A sum of squares for an Ising model with transverse fields on some sites on a triangle with a tail

Each site has a spin ½ with Pauli matrices X, Y, Z, and a string is a product of these. Enclose the lowest eigenvalue E₀ of
  (a) H = −2Z₁Z₂ − 2Z₁Z₃ − 2Z₂Z₃ − 2Z₃Z₄ − X₃
  (b) H = −2Z₁Z₂ − 2Z₁Z₃ − 2Z₂Z₃ − 2Z₃Z₄ − 2X₁ − 3X₃ − 2X₄
  (c) H = Z₁Z₂ + Z₁Z₃ + Z₂Z₃ + Z₃Z₄ − X₃

Bounds are rounded outwards (lower ones down, upper ones up). Unless stated otherwise, percentages come from the rounded numbers as printed.

(a) Giving each term its own lowest eigenvalue, E₀ ≥ −9. The aim is to write the energy as a constant plus squares A†A, whose means cannot be negative. H is unchanged by the site permutation (1 2). Average the ground state over the group that this generates, and write ≃ between operators that then have equal means. Then H ≃ −2Z₁Z₂ − 4Z₁Z₃ − 2Z₃Z₄ − X₃. In A†A, two strings with real coefficients leave a cross term only if they commute, and a relative factor i reverses that. Take
  A₁ = 2 − 6Z₃Z₄ + iY₃Z₄ + 4Z₂Z₄
    A₁†A₁ = 57 − 24Z₃Z₄ + 16Z₂Z₄ − 12X₃ − 48Z₂Z₃ ≃ 57 − 24Z₃Z₄ + 16Z₁Z₄ − 12X₃ − 48Z₁Z₃
Let W = A₁†A₁, and compare it with the energy term by term:
operator | coefficient in W | in 12H
Z₁Z₂ | 0 | −24
Z₁Z₃ | −48 | −48
Z₃Z₄ | −24 | −24
X₃ | −12 | −12
Z₁Z₄ | 16 | 0
1 | 57 | 0
So 12H ≃ W − 57 − 24Z₁Z₂ − 16Z₁Z₄. As ⟨W⟩ ≥ 0 and no string's mean exceeds 1 in size, E₀ ≥ (−57 − 24 − 16)/12 = −97/12 ≥ −8.0834.

For an upper bound, start from the uniform mixture with Z₁Z₂ = Z₁Z₃ = Z₃Z₄ = 1. With c = cos θ and s = sin θ, U = exp(iθG/2) has U†PU = cP + i·sPG if P anticommutes with G. Apply U for
  G = Y₃Z₄, c₁ = 40/41, s₁ = −9/41
Only products of the fixed strings have nonzero means in the starting state, so ⟨Z₁Z₂⟩ = 1, ⟨Z₁Z₃⟩ = ⟨Z₂Z₃⟩ = ⟨Z₃Z₄⟩ = c₁ = 40/41, ⟨X₃⟩ = −s₁ = 9/41. This gives ⟨H⟩ = −2 − 2·(40/41) − 2·(40/41) − 2·(40/41) − 9/41 = −331/41 ≤ −8.0731.

Hence −8.0834 ≤ E₀ ≤ −8.0731, a gap of 0.13% of the trial energy's depth below the spectrum's mean (at 0). Numerically (uncertified) E₀ ≈ −8.0828, so the upper bound has 94% of the slack.

(b) Term by term, E₀ ≥ −15. Take
  A₁ = 6 − 9Z₃Z₄ + 2iZ₂Y₃ + 8iZ₃Y₄
    A₁†A₁ = 185 − 108Z₃Z₄ − 36Z₂X₃Z₄ − 144X₄
  A₂ = 8Z₂Z₃ − 9X₃ − iY₁Z₂ − 12iZ₂Y₃ − 2Z₂Z₄
    A₂†A₂ = 294 − 192X₃ − 32Z₃Z₄ − 216Z₂Z₃ + 36Z₂X₃Z₄ + 24Y₁Y₃
  A₃ = 6Z₁ − 3Z₂ − 3Z₃ − 3iY₁ + iY₃
    A₃†A₃ = 64 − 36Z₁Z₂ − 36Z₁Z₃ − 36X₁ + 18Z₂Z₃ − 6X₃ − 6Y₁Y₃
Let W = A₁†A₁ + A₂†A₂ + 4A₃†A₃:
operator | in W | in 72H
Z₁Z₂ | 4·(−36) = −144 | −144
Z₁Z₃ | 4·(−36) = −144 | −144
Z₂Z₃ | −216 + 4·18 = −144 | −144
Z₃Z₄ | −108 − 32 = −140 | −144
X₁ | 4·(−36) = −144 | −144
X₃ | −192 + 4·(−6) = −216 | −216
X₄ | −144 | −144
Z₂X₃Z₄ | −36 + 36 = 0 | 0
Y₁Y₃ | 24 + 4·(−6) = 0 | 0
1 | 185 + 294 + 4·64 = 735 | 0
So 72H = W − 735 − 4Z₃Z₄. Thus E₀ ≥ (−735 − 4)/72 = −739/72 ≥ −10.2639.

For an upper bound, take these blocks side by side (unnormalized, with Z = 1 on ↑):
  4|↑↑⟩ + |↓↑⟩ on sites 1 and 2, with ⟨X₁⟩ = 8/17, ⟨Z₁⟩ = ⟨Z₁Z₂⟩ = 15/17, ⟨Z₂⟩ = 1
  4|↑↑⟩ + 2|↑↓⟩ + |↓↑⟩ + |↓↓⟩ on sites 3 and 4, with ⟨X₃⟩ = ⟨Z₃Z₄⟩ = 6/11, ⟨Z₃⟩ = ⟨X₄⟩ = 9/11
A term's mean is the product of its parts' means in the blocks. This gives ⟨H⟩ = −2·(15/17) − 2·(15/17)·(9/11) − 2·(9/11) − 2·(6/11) − 2·(8/17) − 3·(6/11) − 2·(9/11) = −1898/187 ≤ −10.1497.

Hence −10.2639 ≤ E₀ ≤ −10.1497, a gap of 1.1% of the trial energy's depth below the spectrum's mean (at 0). Numerically E₀ ≈ −10.1874, so the lower bound has 67% of the slack. Of the unrounded lower bound's slack in the ground state, in shares rounded to add up, the squares in turn hold 32%, 7%, 30%, and the leftover terms 31%.

(c) Term by term, E₀ ≥ −5. H is unchanged by the site permutation (1 2). Average the ground state over the group that this generates, and write ≃ between operators that then have equal means. Then H ≃ Z₁Z₂ + 2Z₁Z₃ + Z₃Z₄ − X₃. Take
  A₁ = 2 − 3X₃ + 2iY₃Z₄
    A₁†A₁ = 17 − 12X₃ + 12Z₃Z₄
  A₂ = 1 + Z₁Z₂ + Z₁Z₃ + Z₂Z₃
    A₂² = 4 + 4Z₁Z₂ + 4Z₁Z₃ + 4Z₂Z₃ ≃ 4 + 4Z₁Z₂ + 8Z₁Z₃
Let W = A₁†A₁ + 3A₂²:
operator | in W | in 12H
Z₁Z₂ | 3·4 = 12 | 12
Z₁Z₃ | 3·8 = 24 | 24
Z₃Z₄ | 12 | 12
X₃ | −12 | −12
1 | 17 + 3·4 = 29 | 0
So 12H ≃ W − 29. As ⟨W⟩ ≥ 0, E₀ ≥ −29/12 ≥ −2.4167.

For an upper bound, take these blocks side by side:
  |↑↓⟩ on sites 1 and 2, with ⟨Z₁⟩ = 1, ⟨Z₂⟩ = ⟨Z₁Z₂⟩ = −1
  2|↑↑⟩ + 5|↓↑⟩ on sites 3 and 4, with ⟨X₃⟩ = 20/29, ⟨Z₃⟩ = ⟨Z₃Z₄⟩ = −21/29
This gives ⟨H⟩ = −1 − 21/29 + (−1)·(−21/29) − 21/29 − 20/29 = −70/29 ≤ −2.4137.

Hence −2.4167 ≤ E₀ ≤ −2.4137, a gap of 0.12% of the trial energy's depth below the spectrum's mean (at 0). Numerically E₀ ≈ −2.41421, so the lower bound has 83% of the slack. The squares hold 100%, 0%.